Stability against breakup of charges (−1, +1, +3, −1, −2) of masses (10, 5, 1.5, 1, 1)

Five point charges move in continuous three-dimensional space, with H = Σ pᵢ²/2mᵢ + Σᵢ<ⱼ qᵢqⱼ/rᵢⱼ and ħ = 1. Particles 1 to 5 have charges −1, +1, +3, −1, −2 and masses 10, 5, 1.5, 1, 1. E is the bottom of the spectrum, at zero total momentum. Labels such as 12 name groups of particles. Is there a bound state, and by how much?

All bounds are rounded outwards (lower ones down, upper ones up), with T rounded up. Percentages come from the printed numbers and, except the first trial function's, are rounded down.

By the HVZ theorem the continuum starts at the lowest breakup into two fragments. A trial energy proves binding only against lower bounds on those. A fragment with no attraction counts as 0, and a pair with attraction −g/r and ν = 1/mᵢ + 1/mⱼ has −g²/(2ν). Triples are bounded below by a verified local energy (Barta) or by their pairs, and quadruples by a splitting into triples. Upper bounds come from Gaussians or from their own breakups. Rounded outwards:
12: g = 1, ν = 0.3, energy [−1.6667, −1.6666]
13: g = 3, ν = 23/30, energy [−5.8696, −5.8695]
24: g = 1, ν = 1.2, energy [−0.4167, −0.4166]
25: g = 2, ν = 1.2, energy [−1.6667, −1.6666]
34: g = 3, ν = 5/3, energy −2.7
35: g = 6, ν = 5/3, energy −10.8
123: [−5.8799, −5.8695], not shown to be below its pair 13
124: [−1.6693, −1.6666], not shown to be below its pair 12
125: [−1.6750, −1.6666], not shown to be below its pair 12
134: [−7.5400, −7.5221], at least 28% below its pair 13
135: [−12.8703, −12.8459], at least 18% below its pair 35
234: [−2.7038, −2.7000], not shown to be below its pair 34
235: [−10.8124, −10.8000], not shown to be below its pair 35
245: [−1.6694, −1.6666], not shown to be below its pair 25
345: [−11.2569, −11.2309], at least 3.9% below its pair 35
1234: [−7.5718, −7.5221]
1235: [−13.3773, −12.8460]
1245: [−1.8999, −1.6666]
1345: [−12.9622, −12.8459]
2345: [−11.3801, −11.2560]

The breakups are:
fragments | their charges | energy
135 + 24 | 0, 0 | [−13.2870, −13.2625]
345 + 12 | 0, 0 | [−12.9236, −12.8975]
1235 + 4 | +1, −1 | [−13.3773, −12.8460]
1345 + 2 | −1, +1 | [−12.9622, −12.8459]
124 + 35 | −1, +1 | [−12.4693, −12.4666]
2345 + 1 | +1, −1 | [−11.3801, −11.2560]
235 + 14 | +2, −2 | [−10.8124, −10.8000]
134 + 25 | +1, −1 | [−9.2067, −9.1887]
245 + 13 | −2, +2 | [−7.5390, −7.5361]
1234 + 5 | +2, −2 | [−7.5718, −7.5221]
123 + 45 | +3, −3 | [−5.8799, −5.8695]
125 + 34 | −2, +2 | [−4.3750, −4.3666]
234 + 15 | +3, −3 | [−2.7038, −2.7000]
1245 + 3 | −3, +3 | [−1.8999, −1.6666]
145 + 23 | −4, +4 | 0
The threshold is in [−13.3773, −13.2625]. If the lowest breakup has oppositely charged fragments, their 1/r tail binds them. So it's enough to get below the breakups whose fragments aren't oppositely charged, which lie at or above −13.2870 (135 + 24).

A first trial function is exp(−Σ aᵢⱼrᵢⱼ²), with a₁₂ = 3.1, a₁₃ = 0.029, a₂₄ = 0.0095, a₂₅ = 0.0096, a₃₄ = 0.11, a₃₅ = 3.6 and the rest zero. Its kinetic energy is (3/2)Σaν ≈ (3/2)(3.1 × 0.3 + 0.029 × 23/30 + 0.0095 × 1.2 + 0.0096 × 1.2 + 0.11 × 5/3 + 3.6 × 5/3) ≈ 10.74. Each ⟨1/r⟩ is √(8/(πΩ)), where Ω is the pair's resistance in a network of conductances aᵢⱼ: Ω₁₂ = 0.3214, Ω₁₃ = 21.18, Ω₁₄ = 26.34, Ω₁₅ = 21.35, Ω₂₃ = 21.25, Ω₂₄ = 26.38, Ω₂₅ = 21.42, Ω₃₄ = 8.503, Ω₃₅ = 0.2772, Ω₄₅ = 8.771. The potential energy is −2.815 − 3 × 0.3467 + 0.3109 + 2 × 0.3454 + 3 × 0.3462 − 0.3107 − 2 × 0.3448 − 3 × 0.5472 − 6 × 3.031 + 2 × 0.5388 ≈ −21.57. The total, about −10.83, is 19% short of −13.3773.

Sums of such Gaussians, with every aᵢⱼ locally optimized as a random search adds terms, under a growing cap on their widths, give in ball arithmetic the upper bounds U. Margins are relative, and rounded down.
Gaussians | U | margin below −13.3773 | below −13.2625 (no proof) | seconds
1 | −10.88 | −18.7% | −18.0% | 0.08
4 | −12.62 | −5.67% | −4.85% | 0.4
12 | −12.83 | −4.10% | −3.27% | 1.3
35 | −12.8916 | −3.64% | −2.80% | 2.8
100 | −12.8973 | −3.59% | −2.76% | 6.1
300 | −13.3144 | −0.471% | 0.391% | 25

U first passes −13.2870 with 300 Gaussians, so the system is bound. But U doesn't get below −13.3773, so no least binding energy is proved. A separate splitting of H into triples gives E ≥ −14.676, so the binding energy is at most 1.42.

In the last trial state (⟨1/r⟩ is rounded so as to raise the energy, and ⟨r⟩ is uncertified):
pairs | qᵢqⱼ | ⟨1/r⟩ | ⟨r⟩ | ⟨r⟩ of the pair alone
12 | −1 | 1.4099 | 1.22 | 0.450
13 | −3 | 3.1055 | 0.531 | 0.383
14 | +1 | 0.73526 | 1.91 | –
15 | +2 | 1.9924 | 0.678 | –
23 | +3 | 0.98979 | 1.38 | –
24 | −1 | 0.85721 | 1.70 | 1.80
25 | −2 | 1.0404 | 1.39 | 0.900
34 | −3 | 0.76782 | 1.93 | 0.833
35 | −6 | 3.2936 | 0.464 | 0.417
45 | +2 | 0.70587 | 1.98 | –
Its potential energy is thus V ≤ −26.628, and its kinetic energy is found to be T ≤ 6.2568/m₁ + 1.4231/m₂ + 9.3974/m₃ + 0.43724/m₄ + 5.7021/m₅. For other masses the same state, best dilated, gives E ≤ −V²/(4T). That proves binding if it's below each breakup whose fragments don't have opposite charges, since a 1/r tail binds any that do. For a fragment of three or more, lighter particles keep the lower bound, and ones f times as heavy at worst multiply it by f. For example:
change | T | E ≤ | those breakups ≥ | verdict
m₁ × 0.8 | 13.471 | −13.158 | −13.287 (135 + 24) | undecided
m₁ × 1.25 | 13.190 | −13.439 | −16.505 (135 + 24) | undecided
m₂ × 0.8 | 13.386 | −13.242 | −13.271 (135 + 24) | undecided
m₂ × 1.25 | 13.258 | −13.370 | −13.302 (135 + 24) | bound
m₃ × 0.8 | 14.881 | −11.912 | −13.287 (135 + 24) | undecided
m₃ × 1.25 | 12.062 | −14.695 | −16.505 (135 + 24) | undecided
m₄ × 0.8 | 13.424 | −13.204 | −13.216 (135 + 24) | undecided
m₄ × 1.25 | 13.228 | −13.400 | −15.738 (12 + 345) | undecided
m₅ × 0.8 | 14.741 | −12.025 | −13.287 (135 + 24) | undecided
m₅ × 1.25 | 12.175 | −14.559 | −16.505 (135 + 24) | undecided